Choosing moments to bound the energy of a C₁₀H₁₀ non-Kekulé diradical with one triangle in the Hubbard model

The molecule is C₁₀H₁₀, with the SMILES [CH2]C(=CC=C)C([CH2])=C1C=C1. Its 10 carbons, numbered in that order, have one π orbital each, and the 10 bonds are 1–2–3–4–5, 6–7, 8–9–10, 2–6, 6–8 and 8–10. The Hamiltonian is H = −t Σ hᵢⱼ + U Σ nᵢ↑nᵢ↓, where hᵢⱼ = Σσ (c†ᵢσ cⱼσ + h.c.) hops along a bond. Here t = 1 and U = 4, so energies are in units of t.

E₀ is the lowest energy of this finite lattice model with 10 π electrons. Which of 10 families of constraints raise a lower bound on it most cheaply?

Bounds are rounded outwards (lower ones down, upper ones up). Unless stated otherwise, gaps and percentages come from the printed numbers.

The Hückel levels are −2.340, −1.830, −1.261, −0.706, 0, 0.486, 1 (twice), 1.519 and 2.131, so 10 free electrons close a shell below a gap of 0.486, at a total of −12.27. With the interaction, the best determinant found, which breaks spin symmetry with |n↑ − n↓| up to 0.88, gives E₀ ≤ −4.257, and a Lanczos vector of spin 0 over 63,504 determinants gives E₀ ≤ −5.268. Their difference, 1.011, serves as the correlation energy.

A ground state makes the matrix ⟨A†B⟩ positive semidefinite for A, B in any list of operators, and has ⟨A†(Σnᵢ − 10)⟩ = 0, so the least ⟨H⟩ under these conditions is a lower bound. The first list has 1, cᵢσ, nᵢ, nᵢ↑nᵢ↓, cᵢ↑cᵢ↓, the spins Sᵢ and their adjoints. Averaging over spin rotations and the symmetry (9↔10) leaves 276 unknown moments, and the bound is −11.468. No state has the optimal moments found. They make atom 2 empty, single and double with probabilities p₀ = 0.000, p₁ = 1.000 and p₂ = 0.000, for which Cauchy–Schwarz limits √(⟨h₁₂⟩² + ⟨h₂₃⟩² + ⟨h₂₆⟩²) to √(8p₁)(√p₀ + √p₂) = 0.00, yet they have √(1.470² + 1.078² + 0.715²) = 1.96.

At atom 2 the equations of motion are
  [c₂↑, H] = −c₁↑ − c₃↑ − c₆↑ + 4n₂↓c₂↑,
  [n₂↓c₂↑, H] = 4n₂↓c₂↑ − (n₂↓c₁↑ − S⁻₂c₁↓ + c†₁↓c₂↑c₂↓) − (n₂↓c₃↑ − S⁻₂c₃↓ + c†₃↓c₂↑c₂↓) − (n₂↓c₆↑ − S⁻₂c₆↓ + c†₆↓c₂↑c₂↓).
They suggest some of these 10 candidates, each taken together with adjoints, spin-rotated images and i ↔ j:
- Hubbard operators: nᵢ↓cᵢ↑ on the 10 atoms
- bond hops: c†ᵢσ cⱼσ′ on the 10 bonds
- bond pairs: cᵢσ cⱼσ′ on the 10 bonds
- spin-dressed electrons: Sᶻᵢcⱼ↑ + S⁻ᵢcⱼ↓ on the 10 bonds
- charge-dressed electrons: nᵢcⱼ↑ on the 10 bonds
- pair-dressed holes: c†ⱼ↓cᵢ↑cᵢ↓ on the 10 bonds
- electron triples: cᵢ↑cᵢ↓cⱼ↑ on the 10 bonds
- assisted hops: Σσ (nᵢ,−σ − ½)c†ᵢσ cⱼσ on the 10 bonds
- distant spin dressings: Sᶻᵢcₖ↑ + S⁻ᵢcₖ↓ on the 10 pairs i, k two bonds apart
- three-site density matrices: ρ ⪰ 0 on the 11 connected triples

Each round tries every candidate left. The table gives the share of the remaining gap that it closes, and in brackets the moments that it adds. Of those that close at least 2% and a third of the round's largest share, the best per added moment is kept. A row ends when its family is kept. We stop after six rounds. Figures for sets whose bounds aren't printed use unrounded values.

candidate | round 1 | round 2 | round 3 | round 4 | round 5 | round 6
Hubbard operators | 80% (110)
bond hops | 84% (331) | 31% (314) | 16% (283) | 15% (225) | 9% (225) | 4% (225)
bond pairs | 55% (149) | 12% (132) | 0% (121) | 11% (90)
spin-dressed electrons | 0% (271) | 67% (364)
charge-dressed electrons | 63% (270) | 22% (363) | 11% (550) | 23% (436) | 17% (436) | 18% (616)
pair-dressed holes | 52% (252) | 13% (357) | 7% (544) | 28% (436) | 21% (436)
electron triples | 0% (182) | 0% (164) | 0.2% (153) | 3% (90) | 0.1% (90) | 0.4% (90)
assisted hops | 53% (563) | 16% (528) | 2% (525) | 1% (346) | 1% (346) | 0.1% (346)
distant spin dressings | 0% (290) | 19% (379) | 44% (597) | 20% (561) | 18% (561) | 18% (735)
three-site density matrices | 81% (707) | 55% (654) | 52% (546)

round | added | moments | largest block | seconds for the kept set | E₀ ≥ | gap/correlation energy
1 | Hubbard operators | 386 | 18 | 0.2 | −6.482 | 120%
2 | spin-dressed electrons | 750 | 35 | 0.7 | −5.671 | 40%
3 | three-site density matrices | 1296 | 35 | 2.7 | −5.463 | 19%
4 | bond pairs | 1386 | 35 | 3.0 | −5.441 | 17%
5 | pair-dressed holes | 1822 | 52 | 5.4 | −5.405 | 14%
6 | charge-dressed electrons | 2438 | 69 | 13 | −5.381 | 11%

The spin-dressed electrons work together with the Hubbard operators: they raise the bound by under 0.001 in round 1, but by 0.811 in round 2. Once the Hubbard operators are in, the gain from bond hops falls from 5.190 to 0.381. Leaving one family out of the final set multiplies its gap by 1.73 (Hubbard operators), 2.7 (spin-dressed electrons), 2.4 (three-site density matrices), 1.00 (bond pairs), 1.27 (pair-dressed holes) and 1.21 (charge-dressed electrons).

Here are some uncertified moments of the optima found, beside the symmetry-averaged trial state's. Spin correlations are left out where the energy needn't fix them yet.

moment | round 1 | round 2 | round 6 | trial state
⟨n₁⟩ | 1.002 | 1.005 | 1.006 | 1.004
⟨n₂⟩ | 0.999 | 1.008 | 1.009 | 1.005
⟨n₃⟩ | 1.001 | 1.007 | 1.005 | 1.003
⟨n₄⟩ | 0.999 | 1.006 | 1.005 | 1.001
⟨n₅⟩ | 1.001 | 1.004 | 1.003 | 1.001
⟨n₆⟩ | 1.014 | 1.016 | 1.032 | 1.036
⟨n₇⟩ | 1.003 | 1.008 | 1.015 | 1.014
⟨n₁↑n₁↓⟩ | 0.051 | 0.061 | 0.063 | 0.065
⟨n₂↑n₂↓⟩ | 0.112 | 0.119 | 0.124 | 0.123
⟨n₃↑n₃↓⟩ | 0.080 | 0.091 | 0.097 | 0.091
⟨n₄↑n₄↓⟩ | 0.099 | 0.102 | 0.105 | 0.102
⟨n₅↑n₅↓⟩ | 0.057 | 0.064 | 0.066 | 0.066
⟨n₆↑n₆↓⟩ | 0.118 | 0.126 | 0.142 | 0.146
⟨n₇↑n₇↓⟩ | 0.053 | 0.061 | 0.066 | 0.065
⟨h₁₂⟩ | 1.102 | 1.072 | 1.042 | 1.079
⟨h₂₃⟩ | 0.919 | 0.904 | 0.926 | 0.867
⟨h₂₆⟩ | 0.767 | 0.709 | 0.696 | 0.656
⟨h₃₄⟩ | 1.018 | 0.964 | 0.957 | 0.877
⟨h₄₅⟩ | 1.201 | 1.153 | 1.127 | 1.179
⟨h₆₇⟩ | 1.119 | 1.039 | 0.990 | 0.982
⟨h₆₈⟩ | 0.858 | 0.952 | 1.020 | 1.016
⟨S₁·S₂⟩ | – | −0.416 | −0.375 | −0.395
⟨S₂·S₃⟩ | – | −0.314 | −0.283 | −0.257
⟨S₂·S₆⟩ | – | −0.226 | −0.138 | −0.133
⟨S₃·S₄⟩ | – | −0.350 | −0.309 | −0.270
⟨S₄·S₅⟩ | – | −0.468 | −0.431 | −0.468
⟨S₆·S₇⟩ | – | −0.386 | −0.337 | −0.331

With the multipliers checked in interval arithmetic, the families kept give −5.381 ≤ E₀ ≤ −5.268. For other values of U, here is the bracket with the first list and Hubbard operators, and the share of it that one more family closes.

U | 1 | 2 | 8 | 16
E₀ ≤ | −9.798 | −7.734 | −3.002 | −1.562
E₀ ≥ | −10.044 | −8.493 | −4.224 | −2.375
bond hops | 28% | 25% | 26% | 22%
bond pairs | 0% | 5% | 14% | 14%
spin-dressed electrons | 73% | 62% | 66% | 69%
charge-dressed electrons | 33% | 22% | 20% | 16%
pair-dressed holes | 16% | 9% | 11% | 6%
electron triples | 0% | 0% | 0% | 0%
assisted hops | 2% | 7% | 20% | 22%
distant spin dressings | 51% | 25% | 14% | 7%
three-site density matrices | 64% | 52% | 57% | 58%